Completing the square for H₆⁵⁺ as a crossed double fork

Nucleus 1 (charge 1) is at (0,0,0.6); nucleus 2 (charge 1) is at (0,0,−0.6); nuclei 3,4 (charge 1) are at height z = 1.6, 0.5 from the z axis, at azimuths 0° and 180°; nuclei 5,6 (charge 1) are at height z = −1.6, 0.5 from the z axis, at azimuths 90° and 270°. They are held fixed. An electron in ℝ³, at distances r₁, …, r₆ from them, has H = −½Δ − 1/r₁ − … − 1/r₆ in atomic units. We bound its ground energy E from below by an inequality that holds point by point.

Bounds are rounded outwards (lower ones down, upper ones up). Gaps, and the percentages of them closed, come from the printed numbers.

For any real vector field F, ‖∇ψ + Fψ‖² ≥ 0 shows that E is at least the infimum of W = V + ½div F − ½|F|², V being H's potential. With unit vectors uᵢ pointing away from the nuclei, div uᵢ = 2/rᵢ. So F = u₁ + u₂ + u₃ + u₄ + u₅ + u₆ cancels V exactly, but reaches |F| = 6 far away and proves only E ≥ −18.

The point group D₂d makes the sites within {1,2} and {3–6} equivalent. The distances are
site | to 1 | to 2 | to 3 | to 4 | to 5 | to 6
1 | 0 | 1.2 | 1.12 | 1.12 | 2.26 | 2.26
3 | 1.12 | 2.26 | 0 | 1 | 3.28 | 3.28

Keep those cusps but let F = Σ fᵢuᵢ weaken with tᵢ = rᵢ/(rᵢ + 1.5). Then V + ½div F = Σ [(fᵢ − Zᵢ)/rᵢ + ½uᵢ·∇fᵢ], Zᵢ being the charges. Tuning the coefficients, and then searching among round ones nearby, gives
f₁ = 1 − 2t₁ − 0.5t₁² + 2.5t₁t₂ + 0.5t₁(t₃+t₄) + t₁(t₅+t₆),
f₃ = 1 − 1.5t₃ − 3t₃² + 0.5t₃t₁ − 0.5t₃t₂ + t₃t₄ + 0.5t₃(t₅+t₆),
and the others by symmetry. Far away every t is 1, so Σ fᵢ = 2×4 + 4×(−1.5) = 2 and W = −2. At some nearer points, in floating point, with W from the two rounded columns before it:
point | all tᵢ | all fᵢ | V + ½div F | ½F² | W
centroid | 0.29 0.29 0.53 0.53 0.53 0.53 | 1.04 1.04 −0.07 −0.07 −0.07 −0.07 | −3.431 | 0.000 | −3.431
midway 3–4 | 0.40 0.59 0.25 0.25 0.68 0.68 | 1.36 0.93 0.65 0.65 −0.72 −0.72 | −3.017 | 0.376 | −3.393
midway 1–3 | 0.27 0.53 0.27 0.38 0.65 0.65 | 1.22 0.84 0.61 0.31 −0.52 −0.52 | −3.309 | 0.175 | −3.484
midway 1–5 | 0.43 0.15 0.59 0.59 0.43 0.47 | 0.85 1.10 −0.24 −0.24 0.20 0.05 | −3.288 | 0.679 | −3.967
midway 3–5 | 0.32 0.32 0.52 0.54 0.52 0.54 | 1.07 1.07 −0.04 −0.13 −0.04 −0.13 | −3.231 | 0.489 | −3.720
At a nucleus W stays finite, but can depend on the direction of approach: −3.88 ± 0.12 at 1 and −3.42 ± 0.51 at 3. The lowest value that a search finds is −4.237, at the distances 1.7, 0.88, 2.6, 2.9, 1.2, 1.2 from the nuclei. Points prove nothing between them, so interval arithmetic covers space, up to symmetry, with about 40000 boxes, and proves W ≥ −4.24 in all of them and beyond. Hence E ≥ −4.24.

W is concave in the coefficients, so tuning them is a convex problem. The proved floors below come from unrounded coefficients, tuned with a penalty on their size and a margin far away to spare boxes; the last column is the optimum without those, on sample points and uncertified. If ten million boxes give no proof, the penalty is raised, and the table counts only the last try. Gaps are measured from the top of −3.9464 ≤ E ≤ −3.9440, which 17 Sturmian shells give in 3.6 s.
terms in fᵢ | coefficients | E ≥ | gap/(−E) | boxes | time | optimum
tᵢ | 2 | −5.15 | 31% | 6000 | 0.3 s | −5.13
up to tᵢ² | 4 | −4.53 | 15% | 20000 | 0.3 s | −4.52
up to tᵢ⁴ | 8 | −4.41 | 12% | 500000 | 1.1 s | −4.38
up to tᵢ², tᵢtⱼ | 11 | −4.11 | 4.2% | 300000 | 1.8 s | −4.10
up to tᵢ³, tᵢtⱼ | 13 | −4.035 | 2.3% | 1000000 | 6.5 s | −4.026
up to tᵢ⁴, tᵢtⱼ, tᵢ²tⱼ, tᵢtⱼ² | 29 | −3.987 | 1.1% | 2000000 | 10 s | −3.959

From the optimum −4.52, two more powers of tᵢ close 24% of the gap, and the products tᵢtⱼ instead close 73%. Leaving out one product and its symmetric partners lowers the optimum −4.10 to −4.14 for t₁t₃ (1.12 apart), but widens the fourth row's optimal gap by under a fifth for t₁t₂ (1.2 apart), t₁t₅ (2.26 apart), t₃t₄ (1 apart) or t₃t₅ (3.28 apart).